Three-index conditions on a few orbitals: NS₂⁺, (12e, 10o)

The model geometry is linear, with these bond lengths in Å: each N–S 1.50. H is the Coulomb Hamiltonian of 12 electrons in the 10 natural orbitals of a ¹Ag CASSCF/cc-pVDZ solution, with 13 inner orbitals (5 ag, 1 b₂g, 1 b₃g, 4 b₁u, 1 b₂u, 1 b₃u) kept full. This finite model is defined by its integrals in double precision, and its lower bounds say nothing about the continuum.

Orbitals (D2h labels; main atomic weights):
1 (ag): σ(N–S); N 2s 57%, S 3p 37%
2 (b₁u): σ(N–S); N 2p 55%, S 3p 42%
3 (b₂u), 4 (b₃u): π(N–S); N 2p 62%, S 3p 37%
5 (b₂g), 6 (b₃g): nonbonding π; S 3p 99%
7 (b₂u), 8 (b₃u): π*(N–S); S 3p 61%, N 2p 38%
9 (ag): σ*(N–S); S 3p 56%, N 2s 32%
10 (b₁u): σ*(N–S); S 3p 48%, N 2p 33%

The determinant Φ with occupations |2222220000⟩ lies at −849.1250 hartree. E is H's lowest singlet eigenvalue, in millihartree (mEh) from there, and −E will be called the correlation energy. On which orbitals must T1 and T2′ be imposed to mend the DQG lower bound?

Energy bounds are rounded outwards (lower ones down, upper ones up). The gaps and percentages that follow come from the printed numbers.

⟨H⟩ is linear in the one- and two-electron density matrices (the moments), so its minimum under conditions that every state obeys is a lower bound, here certified in interval arithmetic. The minimizing moments are called the optimum. With annihilators a, occupations n = a†a and their total N, ⟨B†B⟩ ≥ 0 for any linear combination B of monomials aa (D), a†a† (Q) or a†a (G). For aaa (T1) or a†aa (T2), the three-electron terms cancel in ⟨B†B + BB†⟩ ≥ 0. T2′ is ⟨B†B + CC†⟩ ≥ 0, where C is of type a†aa and B adds single annihilators to it. The moments are spin-invariant, and obey the sum rules ⟨X(N − 12)⟩ = ⟨XS_z⟩ = 0 for X = 1 or a†a.

Full CI (1,844 ¹Ag functions) gives a state Ψ with the leading weights |2222220000⟩ 0.851, |2222111100⟩ 0.033, |2222020200⟩ 0.019, |2222202000⟩ 0.019, |2211221100⟩ 0.011, |2202222000⟩ 0.0069 and occupations 1.980, 1.969, 1.956, 1.956, 1.909, 1.909, 0.135, 0.135, 0.030, 0.023. Ψ proves E ≤ −194.98 and is numerically exact, so a lower bound's gap to that is its own slack. DQG gives E ≥ −222.7 in 0.2 s, a gap of 27.72 mEh, or 14% of the correlation energy.

Restricted to k orbitals, T1 and T2′ are matrices with one row for each operator, or k(2k² − k + 1) spin-adapted rows. The DQG optimum, with (uncertified) occupations 1.971, 1.965, 1.946, 1.946, 1.884, 1.884, 0.167, 0.167, 0.038, 0.030, violates them by over 10⁻⁵ on 6 of the 45 pairs, 54 of the 120 triples and 169 of the 210 quadruples of orbitals. An eigenvalue is the least value of a condition's mean square over B with coefficients of norm 1. Each line below adds the conditions on one of the most violated sets to DQG, or on all sets of a size at once, as separate matrices.
orbitals | rows | lowest eigenvalue | E ≥ | DQG gap closed
{1,9} | 14 | −0.0012 | −222.6 | 0.4%
{1,10} | 14 | −0.00069 | −222.7 | 0%
{2,9,10} | 48 | −0.0046 | −222.0 | 2.5%
{1,2,10} | 48 | −0.0032 | −222.3 | 1.4%
{1,3,8} | 48 | −0.0029 | −222.6 | 0.4%
{5,6,7,8} | 116 | −0.0097 | −222.4 | 1.1%
{1,2,9,10} | 116 | −0.0076 | −219.4 | 12%
{1,3,7,9} | 116 | −0.0051 | −221.7 | 3.6%
{1,4,8,9} | 116 | −0.0051 | −221.7 | 3.6%
all pairs | 630 | – | −222.6 | 0.4%
all triples | 5760 | – | −221.3 | 5.1%

Now grow the best of those quadruples, 1, 2 [σ(N–S)] and 9, 10 [σ*(N–S)], by adding each time the orbital that exposes the lowest eigenvalue. The DQG optimum violates T1 on the set. For B = a₁₀↑a₂↑a₁↓ (braces are anticommutators), {B†, B} = n₁↓n₂↑n₁₀↑ + (1−n₁↓)(1−n₂↑)(1−n₁₀↑) = 1 − n₁↓ − n₂↑ − n₁₀↑ + n₁↓n₂↑ + n₁↓n₁₀↑ + n₂↑n₁₀↑ has the mean 0.002 in Ψ, but −0.003 in that optimum.
The DQG optimum violates T2′ on the set. Take B₁ = a†₉↓a₁₀↓a₁↑ and B₂ = a†₁↓a₂↓a₁↑.
rounded mean of | Ψ | DQG
{B₁†, B₁} = n₁↑(1−n₉↓)n₁₀↓ + (1−n₁↑)n₉↓(1−n₁₀↓) = n₉↓ − n₁↑n₉↓ + n₁↑n₁₀↓ − n₉↓n₁₀↓ | 0.0115 | 0.0083
{B₂†, B₂} = n₁↑(1−n₁↓)n₂↓ + (1−n₁↑)n₁↓(1−n₂↓) | 0.0087 | 0.0020
{B₁†, B₂} = [n₁↑ + (1−n₁↑)]a†₁↓a†₁₀↓a₉↓a₂↓ = a†₁↓a†₁₀↓a₉↓a₂↓ | 0.0076 | 0.0079
In the last column the cross term's size exceeds the Cauchy–Schwarz limit √(0.0083×0.0020) = 0.0041. For B = B₁ − B₂, ⟨B†B + BB†⟩ = 0.0083 + 0.0020 − 2×0.0079 = −0.0055, against 0.0050 in Ψ. With 116 rows on {1,2,9,10} (0.2 s), E ≥ −219.4: 12% of the DQG gap is closed.

Adding orbital 3, 4, 5, 6, 7 or 8 would expose an eigenvalue of −0.0027, −0.0027, −0.0025, −0.0025, −0.0028 or −0.0028, so 7 [π*(N–S)] is next. The previous optimum violates T2′ on the enlarged set. Take B₁ = a†₇↓a₁₀↑a₁↑ and B₂ = a†₇↓a₉↑a₂↑.
rounded mean of | Ψ | optimum
{B₁†, B₁} = n₁↑(1−n₇↓)n₁₀↑ + (1−n₁↑)n₇↓(1−n₁₀↑) = n₇↓ − n₁↑n₇↓ + n₁↑n₁₀↑ − n₇↓n₁₀↑ | 0.0102 | 0.0142
{B₂†, B₂} = n₂↑(1−n₇↓)n₉↑ + (1−n₂↑)n₇↓(1−n₉↑) | 0.0084 | 0.0017
{B₁†, B₂} = [(1−n₇↓) + n₇↓]a†₁↑a†₁₀↑a₉↑a₂↑ = a†₁↑a†₁₀↑a₉↑a₂↑ | 0.0076 | 0.0075
In the last column the cross term's size exceeds the Cauchy–Schwarz limit √(0.0142×0.0017) = 0.0049. For B = B₁ − 2B₂, ⟨B†B + BB†⟩ = 0.0142 + 4×0.0017 − 4×0.0075 = −0.0090, against 0.0134 in Ψ. With 230 rows on {1,2,7,9,10} (0.3 s), E ≥ −219.2: 13% of the DQG gap is closed.

Adding orbital 3, 4, 5, 6 or 8 would expose an eigenvalue of −0.0045, −0.0041, −0.0021, −0.0045 or −0.0035, so 6 [nonbonding π] is next. The previous optimum violates T1 on the enlarged set. Take B₁ = a₁₀↑a₉↑a₆↑, B₂ = a₁₀↑a₇↑a₂↑ and B₃ = a₉↑a₇↑a₁↑.
rounded mean of | Ψ | optimum
{B₁†, B₁} = n₆↑n₉↑n₁₀↑ + (1−n₆↑)(1−n₉↑)(1−n₁₀↑) = 1 − n₆↑ − n₉↑ − n₁₀↑ + n₆↑n₉↑ + n₆↑n₁₀↑ + n₉↑n₁₀↑ | 0.0435 | 0.0583
{B₂†, B₂} = n₂↑n₇↑n₁₀↑ + (1−n₂↑)(1−n₇↑)(1−n₁₀↑) | 0.0045 | 0.0041
{B₃†, B₃} = n₁↑n₇↑n₉↑ + (1−n₁↑)(1−n₇↑)(1−n₉↑) | 0.0034 | 0.0025
{B₁†, B₂} = [n₁₀↑ + (1−n₁₀↑)]a†₆↑a†₉↑a₇↑a₂↑ = a†₆↑a†₉↑a₇↑a₂↑ | −0.0116 | −0.0150
{B₁†, B₃} = −[n₉↑ + (1−n₉↑)]a†₆↑a†₁₀↑a₇↑a₁↑ = −a†₆↑a†₁₀↑a₇↑a₁↑ | −0.0032 | −0.0008
{B₂†, B₃} = [n₇↑ + (1−n₇↑)]a†₂↑a†₁₀↑a₉↑a₁↑ = a†₂↑a†₁₀↑a₉↑a₁↑ | 0.0021 | 0.0018
For B = B₁ + 4B₂ − 2B₃, the last column gives ⟨B†B + BB†⟩ = 0.0583 + 16×0.0041 + 4×0.0025 − 8×0.0150 + 4×0.0008 − 16×0.0018 = −0.0117, against 0.0155 in Ψ.
The previous optimum violates T2′ on the enlarged set. For B = a†₂↑a₇↑a₆↑, {B†, B} = (1−n₂↑)n₆↑n₇↑ + n₂↑(1−n₆↑)(1−n₇↑) = n₂↑ − n₂↑n₆↑ − n₂↑n₇↑ + n₆↑n₇↑ has the mean 0.0028 in Ψ, but −0.0017 in that optimum. With 402 rows on {1,2,6,7,9,10} (0.5 s), E ≥ −218.2: 16% of the DQG gap is closed.

Adding orbital 3, 4, 5 or 8 would expose an eigenvalue of −0.0067, −0.0057, −0.0034 or −0.0036, so 3 [π(N–S)] is next. The previous optimum violates T1 on the enlarged set. Take B₁ = a₁₀↑a₇↑a₆↑ and B₂ = a₉↑a₇↑a₃↑.
rounded mean of | Ψ | optimum
{B₁†, B₁} = n₆↑n₇↑n₁₀↑ + (1−n₆↑)(1−n₇↑)(1−n₁₀↑) = 1 − n₆↑ − n₇↑ − n₁₀↑ + n₆↑n₇↑ + n₆↑n₁₀↑ + n₇↑n₁₀↑ | 0.0024 | 0.0013
{B₂†, B₂} = n₃↑n₇↑n₉↑ + (1−n₃↑)(1−n₇↑)(1−n₉↑) | 0.0024 | 0.0007
{B₁†, B₂} = [n₇↑ + (1−n₇↑)]a†₆↑a†₁₀↑a₉↑a₃↑ = a†₆↑a†₁₀↑a₉↑a₃↑ | −0.0012 | −0.0023
In the last column the cross term's size exceeds the Cauchy–Schwarz limit √(0.0013×0.0007) = 0.0010. For B = B₁ + B₂, ⟨B†B + BB†⟩ = 0.0013 + 0.0007 − 2×0.0023 = −0.0026, against 0.0024 in Ψ.
The previous optimum violates T2′ on the enlarged set. Take B₁ = a†₃↓a₇↑a₁↑ and B₂ = a†₁↓a₇↑a₃↑.
rounded mean of | Ψ | optimum
{B₁†, B₁} = n₁↑(1−n₃↓)n₇↑ + (1−n₁↑)n₃↓(1−n₇↑) = n₃↓ − n₁↑n₃↓ + n₁↑n₇↑ − n₃↓n₇↑ | 0.0162 | 0.0187
{B₂†, B₂} = (1−n₁↓)n₃↑n₇↑ + n₁↓(1−n₃↑)(1−n₇↑) | 0.0023 | 0.0008
{B₁†, B₂} = −[n₇↑ + (1−n₇↑)]a†₁↑a†₁↓a₃↓a₃↑ = −a†₁↑a†₁↓a₃↓a₃↑ | −0.0031 | −0.0068
In the last column the cross term's size exceeds the Cauchy–Schwarz limit √(0.0187×0.0008) = 0.0039. For B = B₁ + 2B₂, ⟨B†B + BB†⟩ = 0.0187 + 4×0.0008 − 4×0.0068 = −0.0053, against 0.0130 in Ψ. With 644 rows on {1,2,3,6,7,9,10} (0.8 s), E ≥ −215.4: 26% of the DQG gap is closed.

Adding orbital 4, 5 or 8 would expose an eigenvalue of −0.0061, −0.0046 or −0.0073, so 8 [π*(N–S)] is next. With 968 rows on {1,2,3,6,7,8,9,10} (1.1 s), E ≥ −213.99: 31% of the DQG gap is closed.

Adding orbital 4 or 5 would expose an eigenvalue of −0.0070 or −0.014, so 5 [nonbonding π] is next. With 1,386 rows on {1,2,3,5,6,7,8,9,10} (2.2 s), E ≥ −211.08: 42% of the DQG gap is closed.

Orbital 4 [π(N–S)] comes last. With 1,910 rows on {1,2,3,4,5,6,7,8,9,10} (4.0 s), E ≥ −197.10: 92% of the DQG gap is closed, and 2.12 mEh (1.1% of the correlation energy) is left.

Leaving one orbital out loses part of the full gain, from DQG to T1 and T2′ on all orbitals:
orbital | occupation in Ψ | E ≥ | share of the full gain lost
1 [σ(N–S)] | 1.980 | −212.40 | 60%
2 [σ(N–S)] | 1.969 | −211.37 | 56%
3 [π(N–S)] | 1.956 | −211.08 | 55%
4 [π(N–S)] | 1.956 | −211.08 | 55%
5 [nonbonding π] | 1.909 | −208.07 | 43%
6 [nonbonding π] | 1.909 | −208.07 | 43%
7 [π*(N–S)] | 0.135 | −209.56 | 49%
8 [π*(N–S)] | 0.135 | −209.56 | 49%
9 [σ*(N–S)] | 0.030 | −213.89 | 66%
10 [σ*(N–S)] | 0.023 | −209.63 | 49%